Barta's rule for the t–J model on the complete graph of five sites

The bonds ⟨ij⟩ are 1–2, 1–3, 1–4, 1–5, 2–3, 2–4, 2–5, 3–4, 3–5, 4–5. N electrons, at most one to a site, hop with amplitude −t and interact by Σ J(Sᵢ·Sⱼ − nᵢnⱼ/4). Does Barta's rule, that E₀ ≥ min Hψ/ψ for positive ψ, apply to the lowest level E₀ of the sector named? Enclose that level.
  (a) N = 3; t = −2; J = 1; Sᶻ = 1/2; even under the site swap (1 2)(3 4) and even under the site swap (1 3)(2 4)
  (b) N = 3; t = −1; J = 6; Sᶻ = 1/2; even under the site swap (1 2)(3 4) and even under the site swap (1 3)(2 4)
  (c) N = 3; t = −1; J = 1; Sᶻ = 1/2; even under the site swap (1 2)(3 4) and even under the site swap (1 3)(2 4)

Bounds are rounded outwards (lower ones down, upper ones up).

(a) Label an empty site 0, and order the creation operators by site, ↑ before ↓. A symmetry relabels them, and reordering gives a sign. The amplitudes (with their weights) are ψ₁ on ↑↑↓00 (4), ψ₂ on ↑↓↑00 (4), ψ₃ on ↑↓0↑0 (4), ψ₄ on ↑↓00↑ (4), ψ₅ on ↑0↓0↑ (4), ψ₆ on ↑00↓↑ (4). Configurations unrelated to these vanish in this sector. The weight w counts the configurations that share an amplitude, up to a sign. H is symmetric for the squared norm Σ wψ², and ⟨H⟩ = Σ wψ(Hψ)/Σ wψ². Now
  (Hψ)₁ = −3ψ₁ − (3/2)ψ₂ + (3/2)ψ₃ − 2ψ₅ + 2ψ₆
  (Hψ)₂ = −(3/2)ψ₁ − 3ψ₂ + (3/2)ψ₃ + 2ψ₄ − 2ψ₆
  (Hψ)₃ = (3/2)ψ₁ + (3/2)ψ₂ − 3ψ₃ + 2ψ₄ − 2ψ₅
  (Hψ)₄ = 2ψ₂ + 2ψ₃ − (3/2)ψ₄ + 4ψ₅ + 4ψ₆
  (Hψ)₅ = −2ψ₁ − 2ψ₃ + 4ψ₄ − (3/2)ψ₅ + 4ψ₆
  (Hψ)₆ = 2ψ₁ − 2ψ₂ + 4ψ₄ + 4ψ₅ − (3/2)ψ₆
The rule needs every off-diagonal element of H to be negative or zero. Around ψ₂ → ψ₁ → ψ₆ → ψ₂ the elements are −3/2, 2, −2. An odd number are positive, and changing the signs of amplitudes keeps the elements' product. So they cannot all be made negative, and the rule does not apply.

For an upper bound, ψ = (2, −1, 1, 0, 3, −3) has Hψ = (−15, 15/2, −15/2, 0, −45/2, 45/2) and ⟨H⟩ = (−120 − 30 − 30 − 270 − 270)/(16 + 4 + 4 + 36 + 36) = −15/2 = −7.5. Yet (1, 1, 2, 3, 1, 2) goes to (1/2, 1/2, 1, 27/2, 25/2, 13), from which the rule would give the false E₀ ≥ 1/2.

Making every off-diagonal element negative can only lower E₀, as replacing ψ by |ψ| shows, and then the rule holds. That matrix maps (2, 2, 2, 3, 3, 3) to (−24, −24, −24, −73/2, −73/2, −73/2), so E₀ ≥ −73/6 ≥ −12.1667. Completing squares keeps the signs:
  ⟨ψ|H + 15/2|ψ⟩ = (8/3)(ψ₂ + ψ₃ + 3ψ₄ + 2ψ₅ + 2ψ₆)² + (8/15)(−3ψ₁ − 2ψ₂ − 5ψ₃ + 5ψ₅ + 2ψ₆)² + 2(−ψ₁ − ψ₂ + ψ₃)² + (56/5)(ψ₁ − ψ₂ + ψ₆)² ≥ 0,
so E₀ ≥ −15/2. The bounds meet, so E₀ = −15/2 = −7.5.

(b) Now
  (Hψ)₁ = −7ψ₁ + 2ψ₂ − 2ψ₃ − ψ₅ + ψ₆
  (Hψ)₂ = 2ψ₁ − 7ψ₂ − 2ψ₃ + ψ₄ − ψ₆
  (Hψ)₃ = −2ψ₁ − 2ψ₂ − 7ψ₃ + ψ₄ − ψ₅
  (Hψ)₄ = ψ₂ + ψ₃ − 9ψ₄ + 2ψ₅ + 2ψ₆
  (Hψ)₅ = −ψ₁ − ψ₃ + 2ψ₄ − 9ψ₅ + 2ψ₆
  (Hψ)₆ = ψ₁ − ψ₂ + 2ψ₄ + 2ψ₅ − 9ψ₆
Around ψ₂ → ψ₁ → ψ₃ → ψ₂ the elements are 2, −2, −2, so again the rule does not apply.

For an upper bound, ψ = (2, −1, 1, 0, 3, −3) has Hψ = (−24, 12, −12, 0, −36, 36) and ⟨H⟩ = (−192 − 48 − 48 − 432 − 432)/(16 + 4 + 4 + 36 + 36) = −12. Yet (1, 1, 2, 3, 1, 2) goes to (−8, −8, −16, −18, −2, −10), from which the rule would give the false E₀ ≥ −8.

With its off-diagonal elements made negative, H maps (5, 5, 5, 8, 8, 8) to (−71, −71, −71, −114, −114, −114), so E₀ ≥ −57/4 = −14.25. Better,
  ⟨ψ|H + 12|ψ⟩ = (4/3)(ψ₂ + ψ₃ + 3ψ₄ + 2ψ₅ + 2ψ₆)² + (4/5)(5ψ₁ + 2ψ₂ − 2ψ₃ − ψ₅ + ψ₆)² + (2/165)(−4ψ₂ − 31ψ₃ + 22ψ₅ + 13ψ₆)² + (42/11)(−2ψ₂ + ψ₃ + ψ₆)² ≥ 0,
so E₀ ≥ −12. The bounds meet, so E₀ = −12.

(c) Now
  (Hψ)₁ = −2ψ₁ − (1/2)ψ₂ + (1/2)ψ₃ − ψ₅ + ψ₆
  (Hψ)₂ = −(1/2)ψ₁ − 2ψ₂ + (1/2)ψ₃ + ψ₄ − ψ₆
  (Hψ)₃ = (1/2)ψ₁ + (1/2)ψ₂ − 2ψ₃ + ψ₄ − ψ₅
  (Hψ)₄ = ψ₂ + ψ₃ − (3/2)ψ₄ + 2ψ₅ + 2ψ₆
  (Hψ)₅ = −ψ₁ − ψ₃ + 2ψ₄ − (3/2)ψ₅ + 2ψ₆
  (Hψ)₆ = ψ₁ − ψ₂ + 2ψ₄ + 2ψ₅ − (3/2)ψ₆
Around ψ₂ → ψ₁ → ψ₆ → ψ₂ the elements are −1/2, 1, −1, so again the rule does not apply.

For an upper bound, ψ = (0, −1, −1, 2, −1, −1) has Hψ = (0, 9/2, 9/2, −9, 9/2, 9/2) and ⟨H⟩ = (−18 − 18 − 72 − 18 − 18)/(4 + 4 + 16 + 4 + 4) = −9/2 = −4.5. Yet (1, 1, 2, 3, 1, 2) goes to (−1/2, −1/2, −1, 9/2, 11/2, 5), from which the rule would give the false E₀ ≥ −1/2.

With its off-diagonal elements made negative, H maps (5, 5, 5, 9, 9, 9) to (−33, −33, −33, −119/2, −119/2, −119/2), so E₀ ≥ −119/18 ≥ −6.6112. Better,
  ⟨ψ|H + 9/2|ψ⟩ = (4/3)(ψ₂ + ψ₃ + 3ψ₄ + 2ψ₅ + 2ψ₆)² + (2/5)(5ψ₁ − ψ₂ + ψ₃ − 2ψ₅ + 2ψ₆)² + (4/285)(−13ψ₂ − 22ψ₃ + 19ψ₅ + 16ψ₆)² + (28/19)(−2ψ₂ + ψ₃ + ψ₆)² ≥ 0,
so E₀ ≥ −9/2. The bounds meet, so E₀ = −9/2 = −4.5.